Borromean windows of AABC and its parts, in Gaussian wells

Particles move in the three-dimensional continuum at zero total momentum, with H = Σkᵢpᵢ² + gΣxᵢⱼ v(rᵢⱼ), p = −i∇ and v(r) = −exp(−r²). Here k = ħ²/2m is 1/5 for A, 1 for B and 1 for C, and x is 0 for AA, 1 for AB, 0.7 for AC and 1.3 for BC. Like particles are bosons. For AAB, AAC, ABC and AABC, numbered as written, bound the critical g above which H has negative spectrum. Which can be bound while none of their parts is?

Bounds are rounded outwards (lower ones down, upper ones up), which can only narrow a proved window. The table's ratios come from the printed bounds, and are also rounded outwards.

Counting nodes at zero energy shows that p² + gv first binds at g₀ ∈ [2.684, 2.6841]. So a pair binds at g₀(kᵢ + kⱼ)/x, which is in [3.220, 3.221] for AB, [4.601, 4.602] for AC and [4.129, 4.130] for BC.
If the kinetic energy T is at least Σaᵢⱼpᵢⱼ², with each pᵢⱼ conjugate to rᵢⱼ, then H ≥ 0 for g ≤ g₀ min(a/x). The naive shares (kᵢ + kⱼ)/(number of bodies − 1) drop each pair's overall motion, and Hall and Post's (kᵢ + kⱼ)(mᵢ + mⱼ)/Σm do not. Better still, take a simplex with squared edges Dᵢⱼ, put (Dⱼₗ − Dᵢₗ)/2Dᵢⱼ of each spectator's pₗ into pᵢⱼ, match T whenever pᵢ = −pⱼ and the rest vanish, and tune D until a is nearly proportional to x. Shares and their equations are exact rationals, used unrounded, and decimals of a/x are rounded down. In the other direction, a trial state has negative energy above g = ⟨T⟩/⟨−Σxv⟩.

AAB. For AB, the naive a/x = 3/5 gives 1.610, and Hall and Post's 0.6545 gives 1.756. Edges D₁₂ = 24 and D₁₃ = 26 give p₁₂ = (p₁ − p₂)/2 and p₁₃ = (p₁ − p₃)/2 + (1/26)p₂. Matching needs
a₁₂ + 0.4260 a₁₃ ≈ 0.4
(1/4) a₁₂ + 1.2899 a₁₃ ≈ 1.2
so T = 0.004 p₁₂² + 0.9295 (p₁₃² + p₂₃²). Now a/x ≥ 0.9295, and nothing binds up to 2.494. A Gaussian with ⟨r²⟩ ≈ (2.78, 3.00) has ⟨T⟩ ≤ 1.398 and ⟨Σxv⟩ ≤ −0.3849, so its energy is negative from g = 3.633.

AAC. For AC, the naive a/x = 6/7 gives 2.300, and Hall and Post's 0.9350 gives 2.509. Edges D₁₂ = 24 and D₁₃ = 26 give p₁₂ = (p₁ − p₂)/2 and p₁₃ = (p₁ − p₃)/2 + (1/26)p₂. Matching needs
a₁₂ + 0.4260 a₁₃ ≈ 0.4
(1/4) a₁₂ + 1.2899 a₁₃ ≈ 1.2
so T = 0.004 p₁₂² + 0.9295 (p₁₃² + p₂₃²). Now a/x ≥ 1.327, and nothing binds up to 3.561. A Gaussian with ⟨r²⟩ ≈ (2.78, 3.00) has ⟨T⟩ ≤ 1.398 and ⟨Σxv⟩ ≤ −0.2694, so its energy is negative from g = 5.190.

ABC. For AB, AC and BC, the naive a/x = (3/5, 6/7, 10/13) gives 1.610, and Hall and Post's (36/35, 72/49, 0.4395) gives only 1.179. Edges D₁₂ = 25, D₁₃ = 32 and D₂₃ = 40 give p₁₂ = (p₁ − p₂)/2 + (4/25)p₃, p₁₃ = (p₁ − p₃)/2 + (15/64)p₂ and p₂₃ = (p₂ − p₃)/2 + (7/80)p₁. Matching needs
a₁₂ + 0.0706 a₁₃ + 0.1702 a₂₃ ≈ 1.2
0.1156 a₁₂ + a₁₃ + 0.3452 a₂₃ ≈ 1.2
0.4356 a₁₂ + 0.5393 a₁₃ + a₂₃ ≈ 2
so T ≈ 0.9438 p₁₂² + 0.6666 p₁₃² + 1.229 p₂₃². Now a/x ≥ (0.9437, 0.9522, 0.9456), and nothing binds up to 2.532. A Gaussian with ⟨r²⟩ ≈ (2.52, 3.00, 3.70) has ⟨T⟩ ≤ 2.092 and ⟨Σxv⟩ ≤ −0.5638, so its energy is negative from g = 3.711.

AABC. For AB, AC and BC, the naive a/x = (2/5, 4/7, 20/39) gives 1.073, and Hall and Post's (3/5, 6/7, 10/39) gives only 0.688. Edges D₁₂ = 37, D₁₃ = 43, D₁₄ = 54 and D₃₄ = 63 give p₁₂ = (p₁ − p₂)/2, p₁₃ = (p₁ − p₃)/2 + (3/43)p₂ + (9/86)p₄, p₁₄ = (p₁ − p₄)/2 + (17/108)p₂ + (5/27)p₃ and p₃₄ = (p₃ − p₄)/2 + (11/126)(p₁ + p₂). Matching needs
a₁₂ + 0.3702 a₁₃ + 0.2347 a₁₄ ≈ 0.4
(1/4) a₁₂ + 1.3246 a₁₃ + 0.0999 a₁₄ + 0.1703 a₃₄ ≈ 1.2
(1/4) a₁₂ + 0.1575 a₁₃ + 1.4322 a₁₄ + 0.3449 a₃₄ ≈ 1.2
0.7312 a₁₃ + 0.9390 a₁₄ + a₃₄ ≈ 2
so T ≈ 0.002639 p₁₂² + 0.7417 (p₁₃² + p₂₃²) + 0.5231 (p₁₄² + p₂₄²) + 0.9665 p₃₄². Now a/x ≥ (0.7416, 0.7472, 0.7434), and nothing binds up to 1.990. A Gaussian with ⟨r²⟩ ≈ (2.28, 2.66, 3.17, 3.68) has ⟨T⟩ ≤ 2.595 and ⟨Σxv⟩ ≤ −0.8912, so its energy is negative from g = 2.912.

Sums of correlated Gaussians (their number and time in brackets) give upper bounds. The last column is the critical g relative to the g at which one of the cluster's pairs first binds, so it is at most 1.
cluster | critical g ≥ | ≤, small basis | ≤, large basis | ratio
AAB | 2.494 | 2.905 (8, 0.1 s) | 2.898 (32, 1.2 s) | [0.774, 0.900]
AAC | 3.561 | 4.150 (8, 0.1 s) | 4.140 (32, 0.9 s) | [0.773, 0.900]
ABC | 2.532 | 3.050 (8, 0.08 s) | 3.017 (32, 0.6 s) | [0.786, 0.937]
AABC | 1.990 | 2.516 (10, 0.2 s) | 2.503 (48, 3.6 s) | [0.617, 0.778]
AAB is bound with no bound part for 2.898 < g ≤ 3.220. AAC is bound with no bound part for 4.140 < g ≤ 4.601. ABC is bound with no bound part for 3.017 < g ≤ 3.220. AABC has negative spectrum before any pair does, but AAB is only excluded up to 2.494, so which of them binds first is undecided.